An electron and a repulsive charge in a spherical cavity with a harmonic potential: local-energy bounds

In effective atomic units, H = −½∇² + 1/r + 0.005r² acts in the 3D continuum region r < 5, with ψ = 0 at r = 5. Bound E, the lowest level with ℓ = 3, from both sides. Levels are counted within that sector.

Bounds, including intermediate ones, are rounded outwards (lower ones down, upper ones up). Gaps and shortfalls come from the printed numbers.

Since 1/r + 0.005r² ≥ 0.322, and the lowest level without it is at least 0.9766, E ≥ 1.298.

Put r = 5x and write the radial function as r³ f(x). On 0 < x < 1,
  Hf = [−4x f″ − 32f′ + (40 + 25x³)f]/(200x).
The boundary condition is f(1) = 0. If f > 0 inside, E lies between the extremes of the local energy e = Hf/f (Barta). For e to stay finite, f needs f′(0) = (5/4)f(0) (the cusp) and f″(1) = −8f′(1).

For f = a₀ + a₁x + a₂x² + a₃x³ that means 5a₀ − 4a₁ = 0, a₀ + a₁ + a₂ + a₃ = 0 and 4a₁ + 9a₂ + 15a₃ = 0, so f = 24 + 30x − 115x² + 61x³ = (1 − x)(24 + 54x − 61x²). Then e = (1896 − 488x + 120x² + 270x³ − 305x⁴)/(960 + 2160x − 2440x²), which is least near x = 0.50 and greatest at x = 1, so 1.18 ≤ E ≤ 1493/680.

Degree 5 allows:
  f = (1 − x)(4 + 9x − 6x² − 15x³ + 10x⁴) = 4 + 5x − 15x² − 9x³ + 25x⁴ − 10x⁵,
  f′ = 5 − 30x − 27x² + 100x³ − 50x⁴,
  f″ = −30 − 54x + 300x² − 200x³,
  200x·Hf = 1280x + 480x² − 4660x³ + 3525x⁴ − 775x⁵ − 225x⁶ + 625x⁷ − 250x⁸,
  e = (256 + 352x − 580x² + 125x³ − 30x⁴ − 75x⁵ + 50x⁶)/(160 + 360x − 240x² − 600x³ + 400x⁴).
Expand both polynomials in x^j(1 − x)^(6 − j):
j | numerator | denominator | ratio
0 | 256 | 160 | 1.600
1 | 1888 | 1320 | 1.430
2 | 5020 | 3960 | 1.268
3 | 6445 | 5240 | 1.230
4 | 4225 | 3160 | 1.337
5 | 1216 | 800 | 1.520
6 | 98 | 80 | 1.225
The denominators are positive, so f has no other zero and e is a weighted mean of the ratios. Rows 6 and 0 prove 1.225 ≤ E ≤ 1.600.

The next level in the sector is Δ ≈ 1.25 higher. Polynomials fitted to flatten e about a numerical solution's energy, checked exactly, give:
degree | lower | upper | gap/Δ | seconds
5 | 1.27 | 1.40 | 0.10 | 0.009
7 | 1.332 | 1.346 | 0.011 | 0.01
9 | 1.33866 | 1.33931 | 5.2e-4 | 0.01
11 | 1.338989 | 1.339011 | 1.8e-5 | 0.02
14 | 1.339000137 | 1.339000182 | 3.6e-8 | 0.03

At E ≈ 1.339000 the eigenfunction's series begins 1 + 1.25x − 3.03x² − 3.80x³ + 3.88x⁴ + 5.01x⁵, and f/4 begins 1 + 1.25x − 3.75x² − 2.25x³ + 6.25x⁴ − 2.5x⁵. The printed f of degree 5 has ⟨r⟩ ≈ 3.496, against 3.474 for the eigenfunction (both uncertified). Its bounds are 0.30 Δ apart, while its mean energy is only 3.4e-4 Δ above E (from unrounded values). The comparison bound falls short of the best upper bound by 0.033 Δ (potential's minimum).

The sector's lowest level of H + g/r is concave in g, with slope ⟨1/r⟩. Local-energy bounds put it above 1.368822 at g = 0.1, above 1.309115 at g = −0.1 and below 1.339001 at g = 0. The two chords give 0.29821 ≤ ⟨1/r⟩ ≤ 0.29886.